One proton and three neutrons in the 0g9/2 shell with a Gaussian force: bounds on the lowest I = 4, T = 1 level

One proton and three neutrons occupy one j = 9/2 orbit, a finite basis of 20 states, as in the simplest model of ⁸⁴Nb on a ⁸⁰Zr core. In MeV,
H = −2 n₀ − 0.89 n₁ − 0.41 n₂ − 0.48 n₃ − 0.22 n₄ − 0.43 n₅ − 0.13 n₆ − 0.56 n₇ − 0.07 n₈ − 1.25 n₉,
where n_J counts the pairs of angular momentum J = 0, …, 9 (isospin 1 for even J, 0 for odd). The pair energies come, scaled and rounded, from an attraction ∝ exp(−r²/μ²) in even partial waves, and a repulsion half as strong in odd ones, with μ = 0.5 in units of the oscillator length. Bound E, the lowest of the six levels with total spin I = 4 and isospin T = 1.

Bounds are rounded outwards (lower ones down, upper ones up), and the certificate's collected terms down. Gaps and percentages come from the printed numbers.

⟨H⟩ depends only on the mean n_J ≥ 0, so minimizing it under any conditions that every state obeys bounds E from below. There are 4·3/2 = 6 pairs, so E ≥ 6·(−2) = −12. Written as a sum over pairs, T² fixes Y = n₀ + n₂ + n₄ + n₆ + n₈ at T(T + 1)/2 + 3·4·2/8 = 4. Likewise I² fixes X = 2 n₁ + 6 n₂ + 12 n₃ + 20 n₄ + 30 n₅ + 42 n₆ + 56 n₇ + 72 n₈ + 90 n₉ at I(I + 1) + 4·2·j(j + 1) = 20 + 198 = 218. These sum rules give −9.49, at n₀ = 125/36, n₈ = 19/36 and n₉ = 2.

The square of the rank-k multipole operator (k = 2, …, 9) can't be negative. Recoupled into pairs, it is G_k = 4 + 2 Σ R_k(J) n_J ≥ 0, with R_k(J) = −10(−1)^J{9/2 9/2 J; 9/2 9/2 k} (a 6j symbol). The isovector one (k ≥ 1) is G′_k = 12 + 2 (Σ_(J even) − 3 Σ_(J odd)) R_k(J) n_J ≥ 0. The SO(5) quasi-spin Casimir gives n₀ = [(4 − v)(22 − v)/4 + t(t + 1) − 2]/10 at seniority v and reduced isospin t. State counting allows (v, t) = (2, 1) and (4, 1), with n₀ = 1 and 0, so n₀ ≤ 1.

Of these 18 inequalities the minimum violates six. Each step imposes the violated one that raises the bound most. Only the closest runners-up are named, and bounds come from the unrounded minima.
1. Imposing n₀ ≤ 1 gives E ≥ −5.63, at n₀ = 1, n₂ = 89/33, n₈ = 10/33 and n₉ = 2. In its place, G₉ (which was −2.9) would give −7.52, G₅ (which was −3.0) would give −7.72 and G₇ (which was −3.0) would give −7.98.
2. G′₁ = 12 − (198 n₀ − 570 n₁ + 174 n₂ − 450 n₃ + 118 n₄ − 234 n₅ + 30 n₆ + 78 n₇ − 90 n₈ + 486 n₉)/99 is −4.28 there. Imposing G′₁ ≥ 0 gives E ≥ −5.39, at n₀ = 1, n₁ ≈ 0.301, n₂ = 101/44, n₈ = 31/44 and n₉ ≈ 1.70. In its place, G₉ (which was −0.94) would give −5.45.
3. G₉ = 4 − (92378 n₀ − 75582 n₁ + 50388 n₂ − 27132 n₃ + 11628 n₄ − 3876 n₅ + 969 n₆ − 171 n₇ + 19 n₈ − n₉)/46189 is −0.012 there. Imposing G₉ ≥ 0 gives E ≥ −5.38, at n₀ = 1, n₁ ≈ 0.301, n₂ ≈ 2.28, n₄ ≈ 0.0191, n₈ ≈ 0.700 and n₉ ≈ 1.70.
Now all 18 hold. For a certificate, subtract the conditions with rounded multipliers, collect terms, and give all 6 pairs the lowest coefficient:
H ≥ H − 1.402 (1 − n₀) − 0.01505 G′₁ − 0.1939 G₉ − 1.117 (Y − 4) − 0.001339 (X − 218)
≥ 2.401 − 1.298 n₀ − 1.297 n₁ − 1.298 n₂ − 0.679 n₃ − 1.298 n₄ − 0.523 n₅ − 1.295 n₆ − 0.624 n₇ − 1.298 n₈ − 1.297 n₉
≥ 2.401 − 6·1.298 ≥ −5.39. The unrounded certificate, which isn't printed, proves the stronger −5.38.
Leaving out one group at a time, the linear program falls to −6.68 without seniority, to −5.45 without the G′_k and to −5.39 without the odd-rank G_k, and can spare the even-rank G_k.

Trial states in this sector bound E from above. One of greatest G₂, with n_J ≈ 0.61, 0.18, 0.89, 0.63, 1.18, 0.18, 0.31, 0.02, 1.00, 1.00, gives E ≤ −3.74. The best I = 4, T = 1 vector in 68 determinants (30 ms), with n_J ≈ 0.94, 0.15, 0.35, 0.39, 1.46, 0.34, 0.34, 0.26, 0.91, 0.86, gives E ≤ −4.14. The best vector's excess of 1.25 MeV over −5.39 comes from the certificate's terms (multiplier times value in the unrounded state), led by 0.1939·1.85 for G₉ (29%), 0.775·0.341 for n₅ (21%), 0.619·0.391 for n₃ (19%), 0.674·0.263 for n₇ (14%) and 0.01505·7.48 for G′₁ (9%).

For O of the form a†a†a† (T1) or a†a†a (T2), the three-body terms of O†O + OO† ≥ 0 cancel, which leaves 49 matrix conditions on the n_J, of size ≤ 10. Step 3 violates eleven, above all T2 at rank 9/2 and isospin 1/2. That one implies −52 n₀ + 218 n₁ − 26 n₂ + 143 n₃ + 14 n₄ + 78 n₅ + 31 n₆ + 19 n₇ + 41 n₈ − 26 n₉ ≥ 0, where step 3 has −61, and this cut alone gives −5.23. With all 49, a minimum (uncertified) has n_J ≈ 1.00, 0.51, 1.66, 0.00, 0.46, 0.00, 0.00, 0.00, 0.88, 1.49.
conditions | E ≥ | gap | time
sum rules | −9.49 | 299% | <1 ms
linear program | −5.38 | 69% | 3 ms
+ T1 | −5.38 | 69% | 30 ms
+ T2 | −5.17 | 58% | 60 ms
Gaps to the upper bound are shares of the 1.79 MeV of binding below −2.35, the mean energy of all T = 1 states. So −5.17 ≤ E ≤ −4.14 MeV, with the lower bound from the T2 row, whose own certificate isn't printed.

Adding ⟨H⟩ ≤ −4.14 and extremizing each n_J encloses its mean in the true lowest state.
J | linear program | + T1, T2
0 | 0.20 to 1.00 | 0.32 to 1.00
1 | 0.00 to 1.43 | 0.00 to 1.14
2 | 0.00 to 3.17 | 0.00 to 2.66
3 | 0.00 to 1.27 | 0.00 to 1.22
4 | 0.00 to 3.50 | 0.00 to 3.14
5 | 0.00 to 1.32 | 0.00 to 1.20
6 | 0.00 to 3.20 | 0.00 to 2.97
7 | 0.00 to 1.63 | 0.00 to 1.50
8 | 0.00 to 1.93 | 0.00 to 1.82
9 | 0.37 to 1.70 | 0.43 to 1.57
An average state of this isospin has n₀ = 4/45, so the lowest one has at least 3.6 times as many J = 0 pairs.